The one-dimensional soft-Coulomb model of H₃⁺

Two electrons on a continuous line repel by w(r) = 1/√(r² + 2.25), in atomic units. Fixed nuclei of charges 1, 1 and 1 at x = −1.75, 0.25 and 1.75 attract each with v(x) = −1/√((x + 1.75)² + 2.25) − 1/√((x − 0.25)² + 2.25) − 1/√((x − 1.75)² + 2.25). E is the lowest singlet. Nuclear repulsion is not included.

Bounds, including those on v, orbital energies and Onsager's cost, are rounded outwards (lower ones down, upper ones up). Gaps and the percentage recovered come from the printed numbers.

Cutting the line at ±9 with Neumann conditions can only lower E, and v ≥ −0.340 outside. With one or two electrons out there, their repulsion dropped and the rest bounded as below, the energy is at least −1.362 − 0.340 = −1.702 or −2 × 0.340 = −0.680. So a lower bound for |x| < 9 holds on the whole line, up to −1.702.

At the nuclei, v(−1.75) = −2/3 − 1/√6.25 − 1/√14.5 = −1.329, v(0.25) = −1/√6.25 − 2/3 − 1/√4.5 = −1.538 and v(1.75) = −1/√14.5 − 1/√4.5 − 2/3 = −1.401. Inside the cuts, orbitals 1 to 5 have energies of at least −1.362, −1.032, −0.736, −0.528, −0.409. Dropping w gives E ≥ −2 × 1.362 = −2.724.

Onsager: w is positive definite, so the two electrons with countercharges 0.6, 0.8 and 0.6 at −1.75, 0.25 and 1.75 have energy ≥ 0, self-terms included. In place of their repulsion, v becomes −0.4/√((x + 1.75)² + 2.25) − 0.2/√((x − 0.25)² + 2.25) − 0.4/√((x − 1.75)² + 2.25), at a cost of ½(2 + 0.6² + 0.8² + 0.6²)w(0) + 0.48w(1.5) + 0.48w(2) + 0.36w(3.5) ≤ 1.633. The new levels inside the cuts give E ≥ −2 × 0.406 − 1.633 = −2.445, recovering 58% of w's effect (about 0.477).

A preliminary trial state gives E ≤ −2.24. Bazley's inequality w ≥ P[P(w + c)⁻¹P]⁻¹P − c holds for any projection P and shift c > 0. If P keeps the orbital products with energy under the cutoff −2.24 + c, all others stay at or above −2.24, and a finite matrix gives the bound. For the orbitals (1,1) alone, ⟨w⟩ ≈ 0.504 would become 1/1.2814 − 0.3 ≈ 0.480 at c = 0.3. The cutoff −1.94 keeps (1,1), (1,2), (1,3) and (2,2), where 1/(w + 0.3) ≈ [[1.281, −0.015, −0.152, −0.153], [−0.015, 1.299, 0.029, 0.023], [−0.152, 0.029, 1.584, 0.213], [−0.153, 0.023, 0.213, 1.520]]. From unrounded entries and orbital energies, H becomes [[−2.227, 0.007, 0.067, 0.071], [0.007, −1.923, −0.012, −0.009], [0.067, −0.012, −1.748, −0.084], [0.071, −0.009, −0.084, −1.685]], which gives −2.249. The best trial state's main configurations in the first eight orbitals have these uncertified weights.
orbitals | energy | in that matrix's lowest state | in the best trial state (hard-wall orbitals)
(1,1) | −2 × 1.362 = −2.724 | 0.9535 | 0.9487
(1,3) | −1.362 − 0.736 = −2.098 | 0.0243 | 0.0261
(2,2) | −2 × 1.032 = −2.064 | 0.0213 | 0.0228
(1,2) | −1.362 − 1.032 = −2.394 | 0.0009 | 0.0009
(1,5) | −1.362 − 0.409 = −1.771 | left out | 0.0004
(2,4) | −1.032 − 0.528 = −1.560 | left out | 0.0004
(3,3) | −2 × 0.736 = −1.472 | left out | 0.0002
all others | – | under 0.0005 | 0.0005

Rayleigh–Ritz with walls at ±9 gives upper bounds, and gaps are relative to w's effect, 0.477.
c | cutoff | Neumann states | lower | upper | gap | time
0.3 | −1.94 | 4 | −2.2486 | −2.2457 | 0.61% | 30 ms
0.7 | −1.54 | 10 | −2.2476 | −2.2465 | 0.23% | 30 ms
1.5 | −0.74 | 28 | −2.24731 | −2.24713 | 0.038% | 40 ms
3 | 0.76 | 73 | −2.247266 | −2.247243 | 0.0048% | 40 ms
10 | 7.76 | 265 | −2.2472615 | −2.2472596 | 0.00040% | 0.10 s
At the fixed cutoff 0.76, c = 0.15 gives −2.2473752, c = 1.5 gives −2.2472815, c = 3 gives −2.2472658 and c = 3.3 gives only the omitted states' 0.76 − 3.3 = −2.54. Altogether −2.2472615 ≤ E ≤ −2.2472596.

Moving the three nuclei gives:
spacings | nuclear repulsion | that plus E
1, 0.5 | w(0.5) + w(1) + w(1.5) = 1.6586 | [−0.92514, −0.92513]
1.5, 1 | w(1) + w(1.5) + w(2.5) = 1.3691 | [−1.05227, −1.05226]
2, 1.5 | w(1.5) + w(2) + w(3.5) = 1.13401739 | [−1.1132442, −1.1132422]
2.5, 2 | w(2) + w(2.5) + w(4.5) = 0.9538 | [−1.13193, −1.13192]
3.5, 3 | w(3) + w(3.5) + w(6.5) = 0.7107 | [−1.11374, −1.11373]
So along this path the total has a local minimum between (2, 1.5) and (3.5, 3).